Ground-space overlaps and the gap of a qutrit chain with a matrix-product ground state

On an infinite chain with the states |0⟩, |1⟩, |2⟩, Ω has amplitudes ⋯A(s₁)A(s₂)⋯, where
A(0) = [[1,0], [2,−1]]
A(1) = [[2,1], [−1,1]]
A(2) = [[1,1], [2,1]]
In H = Σhᵢ, each h projects 2 adjacent sites on the kernel of their density matrix in Ω. Bound the bulk gap Δ.

All bounds are rounded outwards (lower ones down, upper ones up). Percentages come from the printed bounds.

The entries of A(s₁)A(s₂) give the 2-site states that occur in Ω:
(1,1): |00⟩ + 2|01⟩ + |02⟩ + 4|10⟩ + 3|11⟩ + 4|12⟩ + 3|20⟩ + |21⟩ + 3|22⟩
(1,2): |01⟩ + |02⟩ − |10⟩ + 3|11⟩ + 3|12⟩ − |20⟩ + 2|21⟩ + 2|22⟩
(2,1): 5|01⟩ + |10⟩ − 3|11⟩ + |12⟩ + 4|20⟩ + 3|21⟩ + 4|22⟩
(2,2): |00⟩ + |01⟩ + |02⟩ − |10⟩ − |20⟩ + 3|21⟩ + 3|22⟩
They span 4 of 9 dimensions. Products of length 2 span all 2×2 matrices and 3 sites have exactly 4 zero-energy states. So on any longer stretch those differ only by their end indices, and Ω is the infinite chain's only one.

Lower bounds. Let εₘ be the least nonzero level of m consecutive terms with open ends. Terms more than 1 apart commute, so their products are ≥ 0, and ‖h‖ ≤ 1. Squaring the block and adding its translates, as Knabe did, then gives Δ ≥ (mεₘ − 1)/(m − 1). Gosset and Mozgunov's weights j(m + 1 − j) on the terms give (35/32)(ε₅ − 1/7) at m = 5. A semidefinite program also finds a γ for which H² − γH splits into positive m-term pieces and positive distant products, so Δ ≥ γ.
m | largest matrix | εₘ ≥ | Knabe | Gosset–Mozgunov | unknowns in the program | γ | seconds
2 | 27 | 0.2331 | none | none | 15 | fails (≈ −0.15) | 0.02
3 | 81 | 0.2213 | none | none | 276 | 0.213 | 0.2
4 | 243 | 0.2225 | none | 3/112 | 3003 | 0.2259 | 11
5 | 729 | 0.2212 | 0.0265 | 0.0856 | – | not run | 0.5

The transfer map E(X) = ΣA(s)XA(s)ᵀ is [[6,3,3,2], [2,2,1,2], [2,1,2,2], [9,−1,−1,3]] on X₁₁,X₁₂,X₂₁,X₂₂. From (x − 1)(x − 11)(x² − x + 8) = 0 its top eigenvalue is λ = 11, with left eigenvector L = [[34,11], [11,14]] and right R = [[2,1], [1,2]]. The next in modulus is 2.828e^(±0.44πi), so the correlation length is 0.736.

Inner products of n-site ground states are entries of Eⁿ:
E²: [[66,25,25,30], [36,9,8,16], [36,8,9,16], [77,21,21,23]]
E³: [[766,243,243,322], [394,118,117,154], [394,117,118,154], [753,271,271,307]]
E⁴: [[8466,2705,2705,3470], [4220,1381,1380,1720], [4220,1380,1381,1720], [8365,2765,2765,3511]]
E⁵: [[92846,30043,30043,38162], [46322,15082,15081,19122], [46322,15081,15082,19122], [92849,29879,29879,38323]]
They fix δ = ‖G_XY G_YZ − G_XYZ‖, where G projects on the zero-energy states of adjacent stretches X, Y, Z. Following Fannes, Nachtergaele and Werner, cover the chain by blocks XY of m terms, s = |X| = |Z| sites apart. Each is at least εₘ(1 − G), and those projectors add up to an operator with gap at least 1 − 2δ. Averaging over the s placements gives Δ ≥ (s/m)εₘ(1 − 2δ):
2+1+2 sites: δ ≤ 0.601, no bound
2+2+2 sites: δ ≤ 0.151, Δ ≥ (2/3)·0.2213·0.698 ≥ 0.102
3+2+3 sites: δ ≤ 0.15, Δ ≥ (3/4)·0.2225·0.7 ≥ 0.116
3+3+3 sites: δ ≤ 0.0308, Δ ≥ (3/5)·0.2212·0.9384 ≥ 0.124
Nachtergaele's martingale method instead sorts an excitation by the leftmost site Z at which it leaves the ground space. If YZ has n sites and m terms, X is infinite and δ√n < 1, then Δ ≥ εₘ(1 − δ√n)²/m:
∞+2+1 sites: δ ≤ 0.152, δ√3 ≤ 0.264, Δ ≥ 0.2331·0.736²/2 ≥ 0.0631
∞+3+1 sites: δ ≤ 0.0439, δ√4 ≤ 0.088, Δ ≥ 0.2213·0.912²/3 ≥ 0.0613
∞+4+1 sites: δ ≤ 0.0103, δ√5 ≤ 0.024, Δ ≥ 0.2225·0.976²/4 ≥ 0.0529
∞+5+1 sites: δ ≤ 0.00269, δ√6 ≤ 0.007, Δ ≥ 0.2212·0.993²/5 ≥ 0.0436

One site has density matrix [[218,183,274], [183,482,446], [274,446,598]]/1298. A single mode Σₓe^(ikx)(Oₓ − ⟨O⟩)Ω is orthogonal to Ω, so Δ is at most its energy f/S, where f and S are the Fourier sums over all x of ⟨O₀†HOₓ⟩ and of the connected Cₓ = ⟨O₀†Oₓ⟩. Cₓ and S come from unrounded values:
O | ⟨O⟩ | C₀, C₁, C₂ | f | k | S | Δ ≤
|0⟩⟨0| | 109/649 | 0.140, −0.0199, −0.00212 | 0.1373 − 0.02015 cos k | 2π/3 | 0.1638 | 0.900
|0⟩⟨1| | 0.141 | 0.351, 0.0514, 0.00198 | 0.439 + 0.0719 cos k | 0 | 0.455 | 1.13
|0⟩⟨2| | 137/649 | 0.416, −0.0206, 0.00547 | 0.430 − 0.0348 cos k | π | 0.465 | 1.000
|1⟩⟨0| | 0.141 | 0.148, 0.0514, 0.00198 | 0.1164 + 0.05499 cos k | 0 | 0.2518 | 0.681
|1⟩⟨1| | 241/649 | 0.233, −0.0333, 0.00118 | 0.2308 − 0.02830 cos k | π | 0.2982 | 0.869
|1⟩⟨2| | 223/649 | 0.343, 0.0162, −0.00682 | 0.29434 − 0.026796 cos k | 0 | 0.36105 | 0.742
|2⟩⟨0| | 137/649 | 0.123, −0.0206, 0.00547 | 0.14714 − 0.062686 cos k | 0 | 0.094778 | 0.892
|2⟩⟨1| | 223/649 | 0.253, 0.0162, −0.00682 | 0.311 + 0.0255 cos k | π/2 | 0.268 | 1.17
|2⟩⟨2| | 299/649 | 0.248, 0.0325, 0.00424 | 0.334 + 0.0632 cos k | 0 | 0.318 | 1.25
Optimizing a plane wave of one tensor that replaces the A's on 1, 2, 3, 4, 5 sites (8, 24, 72, 216, 648 parameters, 4 s) gives Δ ≤ 0.258, 0.2283, 0.2276, 0.2275, 0.2275 at k = 17π/48.

So 0.2259 ≤ Δ ≤ 0.2275, a width of 0.70% of the upper bound. Overlapping blocks reach 55% of the upper bound, and the martingale method 28%.